Relaxation of a shock in a biased exclusion process with up to 4 particles a site

A particle hops from a site with a to a neighbour with b at rate u(a)v(b) times 25/26 to the right and 1/26 to the left, where u(1…4) = 1, 1, 3, 3 and v(0…3) = 2, 2, 2, 1. Detailed balance makes minus the generator similar to a symmetric H = Σhᵢ on the infinite chain. Bound Δ, the infimum of its positive spectrum over finite changes to the empty chain, the full chain and the kink that is empty on the left and full on the right.

All bounds are rounded outwards (lower ones down, upper ones up). The percentage width comes from the printed bounds, as does the percentage after “at least”, which is rounded down.

By occupations, minus the generator has these nonzero blocks on one bond:
01 10: [[1,−1], [−25,25]]/13, eigenvalues 0, 2
02 11 20: [[1,−1,0], [−25,26,−1], [0,−25,25]]/13, eigenvalues 0, 21/13, 31/13
03 12 21 30: [[3,−3,0,0], [−25,26,−1,0], [0,−25,26,−1], [0,0,−75,75]]/13, characteristic polynomial x(169x³ − 1690x² + 4782x − 4056), eigenvalues 0, 1.66, 2.45, 5.88
04 13 22 31 40: [[6,−6,0,0,0], [−25,31,−6,0,0], [0,−50,52,−2,0], [0,0,−150,151,−1], [0,0,0,−150,150]]/26, eigenvalues 0, 0.996, 2.31, 5.38, 6.32
14 23 32 41: [[6,−6,0,0], [−25,31,−6,0], [0,−150,151,−1], [0,0,−150,150]]/26, characteristic polynomial x(676x³ − 8788x² + 32773x − 27036), eigenvalues 0, 1.15, 5.44, 6.41
24 33 42: [[6,−6,0], [−75,78,−3], [0,−150,150]]/26, eigenvalues 0, 3, 6
34 43: [[3,−3], [−75,75]]/26, eigenvalues 0, 3
The largest eigenvalue of any block is at most 13/2. The slowest blocks on two bonds are
001 010 100: [[1,−1,0], [−25,26,−1], [0,−25,25]]/13, eigenvalues 0, 21/13, 31/13
002 011 020 101 110 200: [[1,−1,0,0,0,0], [−25,27,−1,−1,0,0], [0,−25,26,0,−1,0], [0,−25,0,26,−1,0], [0,0,−25,−25,51,−1], [0,0,0,0,−25,25]]/13, characteristic polynomial x(x − 2)(169x² − 676x + 626)(169x² − 1014x + 1302), eigenvalues 0, (26 − 5√2)/13, (39 − √219)/13, 2, (26 + 5√2)/13, …
3 particles: eigenvalues 0, 1.51, 1.86, 1.98, 2.61, …
4 particles: eigenvalues 0, 0.942, 1.81, 2.06, 2.35, …
5 particles: eigenvalues 0, 1.14, 1.74, 2.11, 3.07, …
6 particles: eigenvalues 0, 1.60, 2.30, 2.43, 2.97, …
7 particles: eigenvalues 0, 1.58, 2.42, 2.68, 3.16, …
8 particles: eigenvalues 0, 0.942, 2.18, 3.03, 4.01, …
9 particles: eigenvalues 0, 1.09, 3.05, 4.69, 5.65, …

Upper bounds. A lone particle or hole has the band w(1 − (5/13)cos k), with w = 2 or 3, so Δ ≤ 16/13. A kink's sector has exactly one zero mode, so by min–max the second level of any truncation is at least Δ. The configurations …0044…, …001344…, …0010344…, …002244…, …0014344… give [[6,−6,0,0,0], [−25,36,−2,−6,−3], [0,−50,61,0,0], [0,−50,0,60,0], [0,−75,0,0,86]]/26, whose lowest level is about 0.0121 and whose second is at most 1.05. A droplet, a few particles in the empty chain or holes in the full one, has no zero mode, so its first level counts. It is taken up to translation, at k = 0. Keeping more and more configurations:
sector of | configurations kept | Δ ≤ | seconds, including any abandoned larger truncations
…0044… | 5, 23, 226 | 1.05, 0.8898, 0.88288 | 0.6
…00144… | 7, 29, 272 | 1.15, 1.08, 1.08 | 0.8
…00244… | 8, 32, 290 | 1.73, 1.39, 1.28 | 0.7
…00344… | 7, 29, 272 | 1.79, 1.39, 1.28 | 0.6
…00200… | 3, 5, 9, 15, 31 | 1.71, 1.71, 1.71, 1.71, 1.71 | 0.05
…00300… | 6, 15, 45, 120, 496 | 2.98, 2.86, 2.85, 2.85, 2.85 | 1
…00400… | 7, 22, 95, 372 | 3.72, 3.48, 3.41, 3.40 | 0.9
…004100… | 12, 45, 238 | 5.10, 4.58, 4.46 | 1
…44244… | 3, 5, 9, 15, 31 | 4.01, 3.81, 3.73, 3.71, 3.70 | 0.04
…44144… | 6, 15, 45, 120, 496 | 5.33, 5.24, 5.23, 5.23, 5.23 | 0.9
…44044… | 7, 22, 95, 372 | 5.68, 5.64, 5.63, 5.63 | 1
…440344… | 12, 45, 238 | 5.71, 5.70, 5.70 | 1

Lower bounds. Let εₘ be the least nonzero level of m consecutive terms with open ends. Terms more than 1 apart commute, so their products are ≥ 0, and ‖h‖ ≤ 13/2. Squaring the block and adding its translates, as Knabe did, then gives Δ ≥ (mεₘ − 13/2)/(m − 1), which no length below makes positive. More flexibly, a semidefinite program makes Σᵢⱼhᵢhⱼ/(m − |i − j|) − γΣhᵢ/m + Y⊗1 − 1⊗Y ≥ 0 on the block, where Y acts on the excited states of m − 1 terms, within each class of strings that they connect. Over all translates Y cancels and only distant products are missing, so H² ≥ γH and Δ ≥ γ.
m | largest matrix | εₘ ≥ | particles in it | unknowns in Y | γ | seconds
2 | 19 | 0.9418 | 8 | 30 | 0.8798 | 0.1
3 | 85 | 0.8945 | 8 | 813 | 0.88271 | 1
4 | 381 | 0.8880 | 8 | – | not run | 0.6

What mattered at m = 3. Each version of that inequality is limited by a worst block state (uncertified), whose products at distance 0, 1, … add up to about the best γ, in units of its energy. With Y = 0 it has 8, 88, 4% of its energy on successive terms, whereas Y forces equal shares.
version | % of its energy in the leading parts of h, by particles n on the bond | products by distance | γ
Y = 0 | n = 4: 87, n = 1: 7, n = 7: 4, n = 2: 1, the rest: 1 | 1.166, −0.385, 0.001 | 0.781
no products beyond distance 1 | n = 4: 89, n = 1: 6, n = 7: 3, the rest: 2 | 1.126, −0.246 | 0.8806
full | n = 4: 90, n = 1: 6, n = 7: 2, the rest: 2 | 1.124, −0.242, 0.001 | 0.88271

So 0.88271 ≤ Δ ≤ 0.88288, a width of 0.019% of the upper bound. The sector of …0044… therefore has a level at least 28% below the lone particle's and hole's bands.